From DQ towards DQG, one inequality at a time: HBF⁺ with B–F at 2.1 Å, (8e, 8o)

The model geometry is linear, with these bond lengths in Å: B–F 1.21; B–H 1.19. From there B–F is set to 2.1 Å, the pieces moving rigidly. H is the Coulomb Hamiltonian of 8 electrons in the 8 natural orbitals of a ¹A₁ CASSCF/cc-pVDZ solution, with 3 inner orbitals (3 a₁) kept full. This finite model is defined by its integrals in double precision, and its lower bounds say nothing about the continuum.

Orbitals (C2v labels; main atomic weights; outer means beyond the valence shells):
1 (b₁), 2 (b₂): F 2pπ
3 (a₁): σ(B–H); B 2s 42%, H 1s 39%
4 (a₁): σ(B–F); F 2p 58%, B 2p 25%
5 (a₁): σ*(B–F); F 2p 40%, B 2p 29%
6 (a₁): σ*(B–H); H 1s 54%, B 2p 24%
7 (b₁), 8 (b₂): outer F pπ

The determinant Φ with occupations |22220000⟩ lies at −124.1366 hartree. E is H's lowest singlet eigenvalue, in millihartree (mEh) from there, and −E will be called the correlation energy. Starting from the DQ lower bound, how much does each short violated inequality of type G buy?

Energy bounds are rounded outwards (lower ones down, upper ones up). The gaps and percentages that follow come from the printed numbers.

⟨H⟩ is linear in the one- and two-electron density matrices (the moments), so its minimum under conditions that every state obeys is a lower bound, here certified in interval arithmetic. The minimizing moments are called the optimum. With annihilators a, occupations n = a†a and their total N, ⟨B†B⟩ ≥ 0 for any linear combination B of monomials aa (D), a†a† (Q) or a†a (G). The moments are spin-invariant, and obey the sum rules ⟨X(N − 8)⟩ = ⟨XS_z⟩ = 0 for X = 1 or a†a.

Full CI (492 ¹A₁ functions) gives a state Ψ with the leading weights |22220000⟩ 0.875, |22202000⟩ 0.096, |22020200⟩ 0.0049, |11220011⟩ 0.0041, |12211010⟩ 0.0037, |21211001⟩ 0.0037 and occupations 1.984, 1.984, 1.983, 1.794, 0.209, 0.016, 0.015, 0.015. Ψ proves E ≤ −162.88 and is numerically exact, so a lower bound's gap to that is its own slack. DQ gives E ≥ −899.1, a gap of 452% of the correlation energy, and DQG gives E ≥ −170.32 (4.6%, in 0.3 s). Each step below finds a few monomials that expose a violation in the last optimum, imposes the condition on all their combinations (a small block of its matrix), and minimizes again. Progress is given as a share of the way from DQ to DQG. Moments are uncertified, and those of the DQ optimum include the occupations 1.490, 1.490, 1.132, 1.432, 0.783, 0.864, 0.404, 0.404.

Step 1. The optimum violates G on orbitals 2 [F 2pπ], 3 [σ(B–H)] and 8 [outer F pπ]. Take B₁ = a†₃↑a₂↓ and B₂ = a†₃↑a₈↓.
rounded mean of | Ψ | DQ
B₁†B₁ = n₂↓(1−n₃↑) = n₂↓ − n₂↓n₃↑ | 0.009 | 0.166
B₂†B₂ = (1−n₃↑)n₈↓ = n₈↓ − n₃↑n₈↓ | 0.000 | −0.017
B₁†B₂ = (1 − n₃↑)a†₂↓a₈↓ | 0.000 | 0.331
The last column's −0.017 for B₂ is already impossible, and the cross term makes it worse. For B = B₁ − B₂, ⟨B†B⟩ = 0.166 − 0.017 − 2×0.331 = −0.513, against 0.009 in Ψ. Then E ≥ −899.0, up by 0.1, and 0.01% of the way.

Step 2. The optimum violates G on orbitals 1 [F 2pπ], 3 [σ(B–H)] and 7 [outer F pπ]. Take B₁ = a†₃↑a₁↓ and B₂ = a†₃↑a₇↓.
rounded mean of | Ψ | after step 1
B₁†B₁ = n₁↓(1−n₃↑) = n₁↓ − n₁↓n₃↑ | 0.009 | 0.021
B₂†B₂ = (1−n₃↑)n₇↓ = n₇↓ − n₃↑n₇↓ | 0.000 | −0.115
B₁†B₂ = (1 − n₃↑)a†₁↓a₇↓ | 0.000 | 0.438
The last column's −0.115 for B₂ is already impossible, and the cross term makes it worse. For B = B₁ − B₂, ⟨B†B⟩ = 0.021 − 0.115 − 2×0.438 = −0.970, against 0.009 in Ψ. Then E ≥ −897.0, up by 2.0, and 0.3% of the way.

Step 3. The optimum violates G on orbitals 1 [F 2pπ], 5 [σ*(B–F)], 6 [σ*(B–H)] and 7 [outer F pπ]. Take B₁ = a†₇↑a₅↓ and B₂ = a†₁↑a₆↓.
rounded mean of | Ψ | after step 2
B₁†B₁ = n₅↓(1−n₇↑) = n₅↓ − n₅↓n₇↑ | 0.102 | 0.189
B₂†B₂ = (1−n₁↑)n₆↓ = n₆↓ − n₁↑n₆↓ | 0.000 | 0.043
B₁†B₂ = a†₅↓a₇↑a†₁↑a₆↓ = a†₁↑a†₅↓a₇↑a₆↓ | 0.000 | −0.226
In the last column the cross term's size exceeds the Cauchy–Schwarz limit √(0.189×0.043) = 0.090. For B = B₁ + B₂, ⟨B†B⟩ = 0.189 + 0.043 − 2×0.226 = −0.220, against 0.102 in Ψ. Then E ≥ −896.8, up by 0.2, and 0.3% of the way.

Step 4. The optimum violates G on orbitals 2 [F 2pπ], 5 [σ*(B–F)], 6 [σ*(B–H)] and 8 [outer F pπ]. Take B₁ = a†₈↑a₅↓ and B₂ = a†₂↑a₆↓.
rounded mean of | Ψ | after step 3
B₁†B₁ = n₅↓(1−n₈↑) = n₅↓ − n₅↓n₈↑ | 0.102 | 0.155
B₂†B₂ = (1−n₂↑)n₆↓ = n₆↓ − n₂↑n₆↓ | 0.000 | 0.009
B₁†B₂ = a†₅↓a₈↑a†₂↑a₆↓ = a†₂↑a†₅↓a₈↑a₆↓ | 0.000 | −0.279
In the last column the cross term's size exceeds the Cauchy–Schwarz limit √(0.155×0.009) = 0.037. For B = B₁ + B₂, ⟨B†B⟩ = 0.155 + 0.009 − 2×0.279 = −0.394, against 0.102 in Ψ. Then E ≥ −894.4, up by 2.4, and 0.6% of the way.

Step 5. The optimum violates G on orbitals 4 [σ(B–F)], 5 [σ*(B–F)] and 7 [outer F pπ]. Take B₁ = a†₄↑a₇↑ and B₂ = a†₅↑a₇↑.
rounded mean of | Ψ | after step 4
B₁†B₁ = (1−n₄↑)n₇↑ = n₇↑ − n₄↑n₇↑ | 0.002 | 0.079
B₂†B₂ = (1−n₅↑)n₇↑ = n₇↑ − n₅↑n₇↑ | 0.006 | −0.028
B₁†B₂ = −n₇↑a†₅↑a₄↑ | 0.000 | 0.130
The last column's −0.028 for B₂ is already impossible, and the cross term makes it worse. For B = B₁ − B₂, ⟨B†B⟩ = 0.079 − 0.028 − 2×0.130 = −0.209, against 0.008 in Ψ. Then E ≥ −894.2, up by 0.2, and 0.7% of the way.

Step 6. The optimum violates G on orbitals 6 [σ*(B–H)] and 7 [outer F pπ]. For B = a†₆↑a₇↓, B†B = (1−n₆↑)n₇↓ = n₇↓ − n₆↑n₇↓ has the mean 0.007 in Ψ, but −0.138 in that optimum. Then E ≥ −893.3, up by 0.9, and 0.8% of the way.

Step 7. The optimum violates G on orbitals 6 [σ*(B–H)] and 8 [outer F pπ]. For B = a†₆↑a₈↓, B†B = (1−n₆↑)n₈↓ = n₈↓ − n₆↑n₈↓ has the mean 0.007 in Ψ, but −0.151 in that optimum. Then E ≥ −891.7, up by 1.6, and 1.0% of the way.

Step 8. The optimum violates G on orbitals 1 [F 2pπ], 3 [σ(B–H)] and 7 [outer F pπ]. Take B₁ = a†₃↑a₁↑ and B₂ = a†₃↑a₇↑.
rounded mean of | Ψ | after step 7
B₁†B₁ = n₁↑(1−n₃↑) = n₁↑ − n₁↑n₃↑ | 0.009 | 0.181
B₂†B₂ = (1−n₃↑)n₇↑ = n₇↑ − n₃↑n₇↑ | 0.000 | 0.057
B₁†B₂ = (1 − n₃↑)a†₁↑a₇↑ | 0.000 | 0.250
In the last column the cross term's size exceeds the Cauchy–Schwarz limit √(0.181×0.057) = 0.102. For B = B₁ − B₂, ⟨B†B⟩ = 0.181 + 0.057 − 2×0.250 = −0.262, against 0.009 in Ψ. Then E ≥ −891.4, up by 0.3, and 1.1% of the way.

Step 9. The optimum violates G on orbitals 4 [σ(B–F)], 5 [σ*(B–F)] and 8 [outer F pπ]. Take B₁ = a†₄↑a₈↑ and B₂ = a†₅↑a₈↑.
rounded mean of | Ψ | after step 8
B₁†B₁ = (1−n₄↑)n₈↑ = n₈↑ − n₄↑n₈↑ | 0.002 | 0.070
B₂†B₂ = (1−n₅↑)n₈↑ = n₈↑ − n₅↑n₈↑ | 0.006 | −0.040
B₁†B₂ = −n₈↑a†₅↑a₄↑ | 0.000 | 0.178
The last column's −0.040 for B₂ is already impossible, and the cross term makes it worse. For B = B₁ − B₂, ⟨B†B⟩ = 0.070 − 0.040 − 2×0.178 = −0.326, against 0.008 in Ψ. Then E ≥ −889.7, up by 1.7, and 1.3% of the way.

Step 10. The optimum violates G on orbitals 2 [F 2pπ], 3 [σ(B–H)] and 8 [outer F pπ]. Take B₁ = a†₃↑a₂↑ and B₂ = a†₃↑a₈↑.
rounded mean of | Ψ | after step 9
B₁†B₁ = n₂↑(1−n₃↑) = n₂↑ − n₂↑n₃↑ | 0.009 | 0.189
B₂†B₂ = (1−n₃↑)n₈↑ = n₈↑ − n₃↑n₈↑ | 0.000 | 0.054
B₁†B₂ = (1 − n₃↑)a†₂↑a₈↑ | 0.000 | 0.267
In the last column the cross term's size exceeds the Cauchy–Schwarz limit √(0.189×0.054) = 0.101. For B = B₁ − B₂, ⟨B†B⟩ = 0.189 + 0.054 − 2×0.267 = −0.291, against 0.009 in Ψ. Then E ≥ −888.5, up by 1.2, and 1.5% of the way.

Some later steps, taken in the same way:
step | type | the block's lowest eigenvalue | E ≥ | of the way | gap over −E
15 | G | −0.13 | −878.6 | 2.8% | 439%
20 | G | −0.15 | −869.2 | 4.1% | 434%
30 | G | −0.069 | −859.5 | 5.4% | 428%
40 | G | −0.054 | −854.6 | 6.1% | 425%

At step 10, withdrawing the block of step 1, 2, 3, 4, 5, 6, 7, 8, 9 or 10 would cost 4.9, 4.9, 4.0, 4.0, 2.6, 3.4, 3.4, 1.2, 2.6 or 1.2 mEh. After step 40, the whole matrix still has an eigenvalue of −1.5 in G.